Which types of cubic operator raise the lower bound

Example 1: CoF₂(NO)₂⁺ (singlet), in the valence orbitals of 6-31G

CoF₂(NO)₂⁺, tetrahedral at the metal. Its nuclei are fixed at these points, in Å:
Co 0 0 0.282
F2 0 1.404 1.275
F3 0 −1.404 1.275
N4 1.331 0 −0.659
O5 2.286 0 −1.334
N6 −1.331 0 −0.659
O7 −2.286 0 −1.334
We keep 44 electrons in 30 localized RHF/6-31G valence orbitals, freeze 30 core electrons and leave out everything beyond the span of the intrinsic atomic orbitals (built on a minimal ANO-RCC basis, with no 4p shell on Co). Filled in Hartree–Fock: 1 = dyz(Co), 2 = dxz(Co), 3 = dxy(Co), 4 = π(N4–Co–N6), 5 = s(F2), 6 = p(F2), 7 = px(F2), 8 = p′(F2), 9 = s(F3), 10 = p(F3), 11 = px(F3), 12 = p′(F3), 13 = sp(N4), 14 = σ(N4–O5), 15 = πy(N4–O5), 16 = π(N4–O5), 17 = sp(O5), 18 = sp(N6), 19 = σ(N6–O7), 20 = πy(N6–O7), 21 = π(N6–O7), 22 = sp(O7). Empty: 23 = d(Co), 24 = s(Co), 25 = π*(Co–N4–O5), 26 = π*(Co–N6–O7), 27 = πy*(N4–O5), 28 = σ*(N4–O5), 29 = πy*(N6–O7), 30 = σ*(N6–O7).

H is the Hamiltonian in these orbitals, defined by its integrals rounded to doubles, and E₀ is its lowest singlet energy, in this finite basis and not the continuum. Energies are in millihartree, measured from the Hartree–Fock energy, rounded to −1837.67479 hartree. Hartree–Fock means the solution that our iterations reach, which need not be the lowest. Bounds are proved, rounding errors included, and other numbers are only computed. The bounds are rounded outwards, and the windows between them come from the printed numbers, as do percentages. A solve can stop short of its optimum, usually by under 0.1 millihartree, so two solves of the same program can differ slightly.

A lower bound L comes from a semidefinite program that writes H − L as a sum of squares, plus terms that vanish at this electron number and spin. The P, Q and G conditions supply the squares O†O in which O is a sum of terms a_p a_q (P), of terms a†_p a†_q (Q), or of terms a†_p a_q and a constant (G). The T2′ condition supplies (C + u)†(C + u) + (C + v)(C + v)†, whose three-body parts cancel. Here C is a sum of cubic terms a†_p a_q a_r, and u and v are sums of single annihilators. We use the doublet part of T2′, in which C has spin ½ and is a sum of terms E_pq a_r, where E_pq = a†_p↑ a_q↑ + a†_p↓ a_q↓. The dual program minimizes the energy over one- and two-electron density matrices that give the vanishing terms a zero mean and no allowed square a negative one. No real state need have these relaxed density matrices. A square's mean is a quadratic form in its coefficients, so each condition says that this form's matrix has no negative eigenvalue. To write it, we normal-order the terms with respect to Hartree–Fock, and count distinct products of spin-orbital operators as orthonormal.

An upper bound comes from a trial state, for which we try two or more choices of orbitals and starting point, suggested by a rough solve with T2′, and keep the most promising. Apart from the bound, we compute the state's second-order perturbation correction, from a random sample of its terms if there are too many to sum.

A selected-CI trial state of about 2 million determinants in localized orbitals gives E₀ ≤ −553.1, and second-order perturbation theory would lower its energy by 16.7. P, Q and G give E₀ ≥ −762.3, so the window between the bounds is 209.2 wide.

The whole T2′ matrix has rows for 30³ = 27000 index triples pqr. It gives E₀ ≥ −618.7, a window of 65.6. We now build it up by type, with u and v ranging over all orbitals. We sort the orbitals into classes: c = 1, 2, 4, 16, 21, 23, 25–27, 29 (most correlated, with an occupation in the trial state more than 0.1 from Hartree–Fock's); f = 3, 5–15, 17–20, 22 (other filled); e = 24, 28, 30 (other empty). A pattern such as e†ce stands for the terms a†_p a_q a_r with p in e, one of q and r in c and the other in e, and ∗ is any orbital. Each round tries adding each of several patterns, and keeps the one that gains most per new triple. We stop after 11 rounds, or sooner if we have 94% of the whole matrix's gain or fewer than three candidates.

Before trying a change, we find the lowest and the fifth-lowest eigenvalue of the enlarged T2′ matrix at the present relaxed density matrices, in thousandths. A negative eigenvalue is a violation, and any above −0.05 is shown as 0.

We consider the patterns with at most one ∗. A round's candidates are those that hold under 45% of all triples and would add something, counting as one any that would add the same triples. If that makes 20 or more, we cut them down to those that would add at least 10% to our triples, or at least 2% of all triples. If there are more than twelve candidates, we make a quick estimate of the lowest eigenvalue with each, and try the seven with the lowest ratio of that to (new triples)^0.6, and four others at random.

Round 1. We try 11 of the 32 candidates.
pattern | new triples | lowest eigenvalue | fifth
c†cc | 1000 | −57.8 | −33.9
c†cf | 3400 | −16.3 | −9.5
c†c∗ | 5000 | −95.3 | −71.9
c†fe | 1020 | −3.9 | −2.3
c†f∗ | 7310 | −42.2 | −18.4
c†e∗ | 1710 | −6.2 | −4.0
f†c∗ | 8500 | −23.1 | −14.3
e†c∗ | 1500 | −3.2 | −1.5
∗†cc | 3000 | −79.4 | −49.0
∗†cf | 10200 | −39.4 | −23.3
∗†ce | 1800 | −3.6 | −0.3
Gains (here and below, from the unrounded bounds), largest first: c†c∗ 28.4, ∗†cc 18.7, ∗†cf 14.1, c†f∗ 9.8, f†c∗ 8.5, c†cc 5.7, c†cf 1.8, c†e∗ 1.1, c†fe 0.37, ∗†ce 0.10, e†c∗ 0.03.
We add ∗†cc, which makes 3000 triples and gives E₀ ≥ −743.7, a window of 190.6.

Round 2, with ∗†cc. We try 11 of the 23 candidates.
pattern | new triples | lowest eigenvalue | fifth
c†cf | 3400 | −41.1 | −25.8
c†ce | 600 | −14.0 | −5.8
c†c∗ | 4000 | −41.9 | −28.0
c†f∗ | 7310 | −62.3 | −31.4
f†ff | 4913 | −11.6 | −8.6
e†c∗ | 1200 | −10.6 | −7.4
e†fe | 306 | −8.1 | −3.2
e†e∗ | 513 | −9.6 | −7.2
∗†cf | 10200 | −63.9 | −42.7
∗†ce | 1800 | −18.1 | −10.0
∗†fe | 3060 | −13.4 | −8.7
Gains, largest first: ∗†cf 58.2, c†f∗ 38.7, c†c∗ 29.4, c†cf 20.9, ∗†ce 16.8, ∗†fe 16.1, e†e∗ 8.0, c†ce 6.9, f†ff 6.8, e†fe 5.3, e†c∗ 4.6.
We add e†fe, which makes 3306 triples and gives E₀ ≥ −738.4, a window of 185.3.

Round 3, with ∗†cc and e†fe. We try 11 of the 21 candidates.
pattern | new triples | lowest eigenvalue | fifth
c†cf | 3400 | −40.7 | −24.4
c†ce | 600 | −8.3 | −3.7
c†c∗ | 4000 | −41.6 | −27.9
c†ff | 2890 | −16.3 | −5.7
c†f∗ | 7310 | −59.9 | −31.0
f†cf | 5780 | −32.5 | −24.4
f†c∗ | 6800 | −33.3 | −26.8
e†c∗ | 1200 | −10.5 | −6.0
e†ff | 867 | −5.1 | −1.3
e†f∗ | 1887 | −7.5 | −5.9
∗†cf | 10200 | −62.4 | −42.4
Gains, largest first: ∗†cf 61.2, f†c∗ 41.6, c†f∗ 40.7, f†cf 32.1, c†c∗ 31.8, c†cf 24.2, c†ce 6.9, e†c∗ 5.2, e†f∗ 4.2, c†ff 3.9, e†ff 1.2.
We add c†ce, which makes 3906 triples and gives E₀ ≥ −731.5, a window of 178.4.

Round 4, with ∗†cc, e†fe and c†ce. We try 11 of the 19 candidates.
pattern | new triples | lowest eigenvalue | fifth
c†cf | 3400 | −39.5 | −23.1
c†ff | 2890 | −15.9 | −6.0
c†f∗ | 7310 | −57.6 | −29.2
f†cf | 5780 | −32.4 | −24.1
f†c∗ | 6800 | −32.9 | −25.8
f†fe | 1734 | −8.4 | −3.0
e†c∗ | 1200 | −9.3 | −4.9
e†ff | 867 | −5.9 | −1.4
e†f∗ | 1887 | −7.6 | −5.1
∗†cf | 10200 | −60.8 | −42.3
∗†ff | 8670 | −28.3 | −14.9
Gains, largest first: ∗†cf 62.6, f†c∗ 45.5, c†f∗ 40.2, f†cf 35.1, c†cf 24.9, ∗†ff 20.5, f†fe 8.2, c†ff 4.8, e†c∗ 4.4, e†f∗ 4.3, e†ff 1.7.
We add c†cf, which makes 7306 triples and gives E₀ ≥ −706.5, a window of 153.4.

Round 5, with ∗†cc, e†fe, c†ce and c†cf. We try 11 of the 18 candidates.
pattern | new triples | lowest eigenvalue | fifth
c†ff | 2890 | −14.8 | −5.9
c†f∗ | 3910 | −15.6 | −6.9
c†e∗ | 1110 | −3.8 | −2.9
f†cf | 5780 | −23.7 | −17.0
f†ce | 1020 | −7.7 | −4.7
f†c∗ | 6800 | −24.4 | −18.7
f†ff | 4913 | −12.9 | −6.4
e†c∗ | 1200 | −6.4 | −3.9
e†ff | 867 | −6.7 | −2.7
∗†cf | 6800 | −24.5 | −17.7
∗†ff | 8670 | −28.7 | −16.5
Gains, largest first: f†c∗ 45.1, ∗†cf 37.5, ∗†ff 35.7, f†cf 33.9, f†ff 16.6, c†f∗ 15.3, f†ce 11.1, c†ff 9.6, e†ff 5.9, c†e∗ 5.8, e†c∗ 4.3.
We add f†ce, which makes 8326 triples and gives E₀ ≥ −695.5, a window of 142.4.

Round 6, with ∗†cc, e†fe, c†ce, c†cf and f†ce. We try 11 of the 15 candidates.
pattern | new triples | lowest eigenvalue | fifth
c†ff | 2890 | −13.9 | −4.0
c†fe | 1020 | −3.3 | −3.0
c†f∗ | 3910 | −14.8 | −5.4
f†cf | 5780 | −23.3 | −15.7
f†fe | 1734 | −5.3 | −3.3
e†cf | 1020 | −5.2 | −2.4
e†c∗ | 1200 | −6.4 | −3.8
e†ff | 867 | −7.1 | −1.3
e†f∗ | 1887 | −9.7 | −3.5
∗†cf | 6800 | −24.0 | −17.3
∗†ff | 8670 | −26.0 | −12.9
Gains, largest first: ∗†cf 37.0, f†cf 33.9, ∗†ff 32.8, c†f∗ 12.4, f†fe 12.1, e†f∗ 9.1, c†ff 7.8, e†ff 6.2, e†c∗ 4.6, c†fe 4.0, e†cf 2.7.
We add e†ff, which makes 9193 triples and gives E₀ ≥ −689.3, a window of 136.2.

Round 7, with ∗†cc, e†fe, c†ce, c†cf, f†ce and e†ff. We try 11 of the 19 candidates.
pattern | new triples | lowest eigenvalue | fifth
c†ff | 2890 | −16.6 | −6.0
c†fe | 1020 | −3.0 | −2.5
f†cf | 5780 | −22.7 | −15.5
f†fe | 1734 | −4.3 | −3.2
f†ee | 153 | −3.3 | −0.8
e†ce | 180 | −2.6 | −1.6
e†c∗ | 1200 | −8.6 | −2.8
e†ee | 27 | −2.8 | −0.3
e†e∗ | 207 | −4.3 | −1.9
∗†fe | 2754 | −5.7 | −4.6
∗†ee | 270 | −3.6 | −2.3
Gains, largest first: f†cf 34.4, ∗†fe 14.2, c†ff 12.5, f†fe 9.9, ∗†ee 7.3, f†ee 5.7, e†c∗ 3.8, c†fe 3.7, e†e∗ 1.8, e†ee 1.1, e†ce 0.90.
We add e†ee, which makes 9220 triples and gives E₀ ≥ −688.2, a window of 135.1.

Round 8, with ∗†cc, e†fe, c†ce, c†cf, f†ce, e†ff and e†ee. We try 11 of the 17 candidates.
pattern | new triples | lowest eigenvalue | fifth
c†ff | 2890 | −16.7 | −6.1
c†f∗ | 3910 | −17.3 | −6.9
f†cf | 5780 | −22.6 | −15.2
f†fe | 1734 | −3.8 | −3.0
f†ee | 153 | −2.2 | −0.7
e†ce | 180 | −1.1 | −0.6
e†c∗ | 1200 | −5.0 | −2.3
∗†cf | 6800 | −23.2 | −16.4
∗†ff | 7803 | −24.3 | −11.1
∗†fe | 2754 | −5.4 | −4.3
∗†ee | 243 | −2.3 | −0.9
Gains, largest first: ∗†cf 38.1, f†cf 34.5, ∗†ff 26.9, c†f∗ 16.9, ∗†fe 13.4, c†ff 12.9, f†fe 9.0, ∗†ee 6.2, f†ee 5.4, e†c∗ 3.3, e†ce 0.72.
We add f†ee, which makes 9373 triples and gives E₀ ≥ −682.8, a window of 129.7.

Round 9, with ∗†cc, e†fe, c†ce, c†cf, f†ce, e†ff, e†ee and f†ee. We try 11 of the 14 candidates.
pattern | new triples | lowest eigenvalue | fifth
c†ff | 2890 | −16.7 | −5.7
c†fe | 1020 | −2.9 | −2.4
c†f∗ | 3910 | −17.3 | −6.6
c†ee | 90 | −0.7 | −0.3
f†cf | 5780 | −22.8 | −15.2
f†ff | 4913 | −12.7 | −6.0
e†cf | 1020 | −3.4 | −1.8
e†ce | 180 | −1.0 | −0.7
e†c∗ | 1200 | −3.9 | −2.0
∗†cf | 6800 | −23.4 | −16.5
∗†ff | 7803 | −24.4 | −11.1
Gains, largest first: ∗†cf 37.2, f†cf 34.0, ∗†ff 25.1, c†f∗ 16.2, f†ff 13.0, c†ff 12.6, c†fe 3.3, e†c∗ 3.0, e†cf 2.2, c†ee 0.81, e†ce 0.70.
We add c†ee, which makes 9463 triples and gives E₀ ≥ −682.0, a window of 128.9.

Round 10, with ∗†cc, e†fe, c†ce, c†cf, f†ce, e†ff, e†ee, f†ee and c†ee.
pattern | new triples | lowest eigenvalue | fifth
c†ff | 2890 | −16.7 | −5.7
c†fe | 1020 | −3.1 | −2.3
c†f∗ | 3910 | −17.2 | −6.6
f†cf | 5780 | −22.8 | −15.3
f†ff | 4913 | −12.7 | −6.0
f†fe | 1734 | −3.6 | −2.8
e†cf | 1020 | −2.3 | −1.8
e†ce | 180 | −1.0 | −0.7
e†c∗ | 1200 | −2.7 | −2.0
∗†cf | 6800 | −23.4 | −16.6
∗†ff | 7803 | −24.3 | −11.1
∗†fe | 2754 | −5.3 | −4.2
Gains, largest first: ∗†cf 37.1, f†cf 34.2, ∗†ff 25.1, c†f∗ 16.1, f†ff 13.1, c†ff 12.6, ∗†fe 12.6, f†fe 9.3, c†fe 3.2, e†c∗ 2.8, e†cf 1.9, e†ce 0.72.
We add f†cf, which makes 15243 triples and gives E₀ ≥ −647.9, a window of 94.8.

Round 11, with ∗†cc, e†fe, c†ce, c†cf, f†ce, e†ff, e†ee, f†ee, c†ee and f†cf.
pattern | new triples | lowest eigenvalue | fifth
c†ff | 2890 | −4.1 | −3.2
c†fe | 1020 | −0.9 | −0.6
c†f∗ | 3910 | −4.5 | −3.4
f†ff | 4913 | −6.6 | −3.1
f†fe | 1734 | −3.3 | −2.3
e†cf | 1020 | −2.0 | −1.3
e†ce | 180 | −3.0 | −2.3
e†c∗ | 1200 | −3.6 | −2.8
∗†ff | 7803 | −8.3 | −5.4
∗†fe | 2754 | −3.7 | −2.4
Gains, largest first: ∗†ff 18.1, ∗†fe 11.0, f†ff 9.4, f†fe 9.1, e†c∗ 8.6, c†f∗ 8.3, c†ff 7.0, e†ce 5.2, e†cf 2.9, c†fe 1.4.
We add e†ce, which makes 15423 triples and gives E₀ ≥ −642.6, a window of 89.5.

So 57% of the triples gain 119.7 of the possible 143.6, or 83%.

Example 2: nitryl fluoride, in STO-3G

The definitions and methods carry over from above, with every symbol now referring to this example.

Nitryl fluoride (FNO₂, SMILES F[N+](=O)[O-], with its heavy atoms numbered from the left). Its nuclei are fixed at these points, in Å:
F 0 0 1.305
N 0 0 −0.239
O3 0 −1.077 −0.629
O4 0 1.077 −0.629
We keep 24 electrons in 16 localized RHF/STO-3G orbitals, and freeze 8 core electrons. Filled in Hartree–Fock: 1 = s(F), 2 = px(F), 3 = py(F), 4 = σ(F–N), 5 = σ(N–O3), 6 = πx(N–O3), 7 = σ(N–O4), 8 = πx(N–O4), 9 = s(O3), 10 = p(O3), 11 = s(O4), 12 = p(O4). Empty: 13 = σ*(F–N), 14 = σ*(N–O3), 15 = πx*(O3–N–O4), 16 = σ*(N–O4).

Energies are in millihartree, measured from the Hartree–Fock energy, rounded to −299.20484 hartree.

A selected-CI trial state of about 200,000 determinants in natural orbitals gives E₀ ≤ −257.5, and second-order perturbation theory would lower its energy by less than 0.01. P, Q and G give E₀ ≥ −297.3, so the window between the bounds is 39.8 wide.

The whole T2′ matrix has rows for 16³ = 4096 index triples pqr. It gives E₀ ≥ −260.4, a window of 2.9. We now build it up by type, with u and v ranging over all orbitals. We sort the orbitals into classes: c = 13, 15 (most correlated, with an occupation in the trial state more than 0.1 from Hartree–Fock's); f = 1–12 (filled); e = 14, 16 (other empty).

We consider the patterns with at most one ∗.

Round 1. We try 11 of the 31 candidates.
pattern | new triples | lowest eigenvalue | fifth
c†ff | 288 | 0 | 0
f†cc | 48 | 0 | 0
f†cf | 576 | −3.6 | −1.3
f†c∗ | 720 | −5.4 | −2.8
f†e∗ | 720 | −5.6 | −2.1
e†ce | 16 | 0 | 0
e†fe | 96 | −1.0 | 0
e†e∗ | 120 | −1.1 | 0
∗†cc | 64 | 0 | 0
∗†cf | 768 | −4.3 | −1.9
∗†fe | 768 | −3.7 | −2.6
Gains (here and below, from the unrounded bounds), largest first: f†e∗ 4.9, f†c∗ 2.8, ∗†fe 2.3, ∗†cf 0.73, f†cf 0.32, e†e∗ 0.08, e†fe 0.06, c†ff 0.00, f†cc 0.00, e†ce 0.00, ∗†cc 0.00.
We add f†e∗, which makes 720 triples and gives E₀ ≥ −292.3, a window of 34.8.

Round 2, with f†e∗. We try 11 of the 17 candidates.
pattern | new triples | lowest eigenvalue | fifth
c†c∗ | 120 | −3.2 | −0.5
c†ff | 288 | −1.9 | −0.7
c†fe | 96 | −1.8 | −0.4
c†f∗ | 480 | −5.3 | −2.2
c†e∗ | 120 | −2.3 | −1.1
f†c∗ | 624 | −7.1 | −5.5
f†ff | 1728 | −5.9 | −2.2
e†c∗ | 120 | −2.4 | −1.8
e†fe | 96 | −2.1 | −0.3
e†e∗ | 120 | −3.3 | −1.6
∗†fe | 192 | −2.5 | −0.9
Gains, largest first: f†c∗ 14.0, f†ff 4.5, c†f∗ 3.0, c†e∗ 2.5, e†e∗ 2.3, c†c∗ 1.8, e†c∗ 1.5, ∗†fe 1.5, c†ff 1.1, e†fe 0.82, c†fe 0.76.
We add f†c∗, which makes 1344 triples and gives E₀ ≥ −278.3, a window of 20.8.

Round 3, with f†e∗ and f†c∗. We try 11 of the 15 candidates.
pattern | new triples | lowest eigenvalue | fifth
c†cf | 96 | −2.2 | −0.7
c†c∗ | 120 | −5.6 | −2.3
c†ff | 288 | −2.6 | −0.7
c†fe | 96 | −1.9 | −0.5
c†f∗ | 480 | −6.7 | −2.3
c†e∗ | 120 | −3.3 | −1.5
e†c∗ | 120 | −3.7 | −1.8
e†ff | 288 | −2.2 | −0.3
e†f∗ | 480 | −4.1 | −0.8
e†e∗ | 120 | −2.8 | −2.0
∗†fe | 192 | −2.1 | −1.0
Gains, largest first: c†f∗ 6.1, e†f∗ 5.0, c†e∗ 4.5, c†c∗ 4.3, ∗†fe 3.2, e†e∗ 3.1, e†ff 2.9, e†c∗ 2.5, c†ff 2.2, c†fe 2.2, c†cf 2.0.
We add c†e∗, which makes 1464 triples and gives E₀ ≥ −273.9, a window of 16.4.

Round 4, with f†e∗, f†c∗ and c†e∗. We try 11 of the 17 candidates.
pattern | new triples | lowest eigenvalue | fifth
c†cc | 8 | −2.2 | −0.2
c†cf | 96 | −2.4 | −0.7
c†c∗ | 104 | −6.1 | −2.0
c†ff | 288 | −2.2 | −0.6
c†f∗ | 384 | −5.6 | −1.2
e†ce | 16 | −0.5 | −0.1
e†f∗ | 480 | −2.7 | −0.5
e†ee | 8 | −1.2 | −0.1
e†e∗ | 120 | −1.6 | −0.6
∗†cc | 16 | −2.3 | −0.3
∗†cf | 192 | −2.4 | −0.9
Gains, largest first: c†f∗ 3.8, e†f∗ 3.2, c†c∗ 2.8, ∗†cf 2.3, c†ff 2.1, c†cf 1.9, e†e∗ 1.5, ∗†cc 1.1, c†cc 0.85, e†ee 0.53, e†ce 0.28.
We add c†cc, which makes 1472 triples and gives E₀ ≥ −273.0, a window of 15.5.

Round 5, with f†e∗, f†c∗, c†e∗ and c†cc. We try 11 of the 14 candidates.
pattern | new triples | lowest eigenvalue | fifth
c†cf | 96 | −2.0 | −0.8
c†ff | 288 | −6.8 | −0.7
c†f∗ | 384 | −9.0 | −1.7
e†cc | 8 | −0.3 | 0
e†cf | 96 | −0.2 | −0.1
e†ce | 16 | −0.2 | −0.1
e†ff | 288 | −1.9 | −0.3
e†f∗ | 480 | −2.6 | −0.5
e†ee | 8 | −1.2 | 0
e†e∗ | 120 | −1.5 | −0.4
∗†cf | 192 | −2.1 | −0.9
Gains, largest first: c†f∗ 4.2, e†f∗ 3.2, c†ff 2.5, ∗†cf 2.2, e†ff 2.1, c†cf 1.9, e†e∗ 1.3, e†ee 0.52, e†cf 0.35, e†cc 0.22, e†ce 0.11.
We add e†ee, which makes 1480 triples and gives E₀ ≥ −272.5, a window of 15.0.

Round 6, with f†e∗, f†c∗, c†e∗, c†cc and e†ee. We try 11 of the 13 candidates.
pattern | new triples | lowest eigenvalue | fifth
c†cf | 96 | −1.7 | −0.8
c†ff | 288 | −6.9 | −0.8
c†f∗ | 384 | −9.1 | −1.7
f†ff | 1728 | −2.9 | −1.7
e†cc | 8 | −0.3 | 0
e†ce | 16 | −0.3 | −0.1
e†c∗ | 120 | −0.6 | −0.2
e†ff | 288 | −2.1 | −0.3
e†f∗ | 480 | −2.7 | −0.4
e†e∗ | 112 | −0.4 | −0.3
∗†cf | 192 | −1.8 | −0.9
Gains, largest first: f†ff 4.4, c†f∗ 4.2, e†f∗ 2.9, c†ff 2.5, ∗†cf 2.2, e†ff 2.0, c†cf 1.9, e†c∗ 0.83, e†e∗ 0.80, e†cc 0.24, e†ce 0.17.
We add e†cc, which makes 1488 triples and gives E₀ ≥ −272.3, a window of 14.8.

Round 7, with f†e∗, f†c∗, c†e∗, c†cc, e†ee and e†cc.
pattern | new triples | lowest eigenvalue | fifth
c†cf | 96 | −1.7 | −0.8
c†ff | 288 | −6.7 | −0.8
c†f∗ | 384 | −9.0 | −1.7
f†ff | 1728 | −2.9 | −1.6
e†cf | 96 | −0.3 | −0.1
e†ce | 16 | −0.2 | −0.1
e†c∗ | 112 | −0.4 | −0.2
e†ff | 288 | −2.7 | −0.8
e†fe | 96 | −0.4 | −0.1
e†f∗ | 480 | −3.3 | −0.9
e†e∗ | 112 | −0.5 | −0.3
∗†cf | 192 | −1.8 | −0.9
Gains, largest first: f†ff 4.4, c†f∗ 4.2, e†f∗ 3.1, c†ff 2.5, e†ff 2.2, ∗†cf 2.2, c†cf 1.9, e†e∗ 0.78, e†fe 0.59, e†c∗ 0.58, e†cf 0.36, e†ce 0.19.
We add c†cf, which makes 1584 triples and gives E₀ ≥ −270.4, a window of 12.9.

Round 8, with f†e∗, f†c∗, c†e∗, c†cc, e†ee, e†cc and c†cf.
pattern | new triples | lowest eigenvalue | fifth
c†ff | 288 | −3.7 | −0.6
f†ff | 1728 | −4.1 | −1.9
e†cf | 96 | −0.3 | 0
e†ce | 16 | −0.6 | −0.1
e†c∗ | 112 | −0.6 | −0.2
e†ff | 288 | −2.3 | −0.3
e†fe | 96 | −0.6 | −0.1
e†f∗ | 480 | −2.7 | −0.5
e†e∗ | 112 | −0.7 | −0.3
Gains, largest first: f†ff 4.2, e†f∗ 2.8, c†ff 2.3, e†ff 1.9, e†e∗ 0.92, e†c∗ 0.66, e†fe 0.60, e†ce 0.33, e†cf 0.33.
We add e†ce, which makes 1600 triples and gives E₀ ≥ −270.0, a window of 12.5.

Round 9, with f†e∗, f†c∗, c†e∗, c†cc, e†ee, e†cc, c†cf and e†ce.
pattern | new triples | lowest eigenvalue | fifth
c†ff | 288 | −4.4 | −0.6
f†ff | 1728 | −4.1 | −1.9
e†cf | 96 | −0.3 | −0.1
e†ff | 288 | −2.5 | −0.3
e†fe | 96 | −0.6 | −0.1
e†f∗ | 480 | −2.9 | −0.6
Gains, largest first: f†ff 4.2, e†f∗ 2.9, c†ff 2.4, e†ff 2.1, e†fe 0.59, e†cf 0.33.
We add c†ff, which makes 1888 triples and gives E₀ ≥ −267.6, a window of 10.1.

Round 10, with f†e∗, f†c∗, c†e∗, c†cc, e†ee, e†cc, c†cf, e†ce and c†ff.
pattern | new triples | lowest eigenvalue | fifth
f†ff | 1728 | −1.9 | −1.3
e†cf | 96 | −0.2 | −0.1
e†ff | 288 | −3.2 | −0.5
e†fe | 96 | −0.3 | −0.1
e†f∗ | 480 | −3.8 | −0.7
Gains, largest first: e†f∗ 3.4, f†ff 3.3, e†ff 2.6, e†fe 0.50, e†cf 0.37.
We add e†ff, which makes 2176 triples and gives E₀ ≥ −265.0, a window of 7.5.

Round 11, with f†e∗, f†c∗, c†e∗, c†cc, e†ee, e†cc, c†cf, e†ce, c†ff and e†ff.
pattern | new triples | lowest eigenvalue | fifth
f†ff | 1728 | −1.8 | −1.0
e†cf | 96 | −0.5 | −0.1
e†fe | 96 | −0.3 | 0
e†f∗ | 192 | −0.8 | −0.1
Gains, largest first: f†ff 3.4, e†f∗ 0.81, e†cf 0.46, e†fe 0.34.
We add e†cf, which makes 2272 triples and gives E₀ ≥ −264.5, a window of 7.0.

So 55% of the triples gain 32.8 of the possible 36.9, or 89%.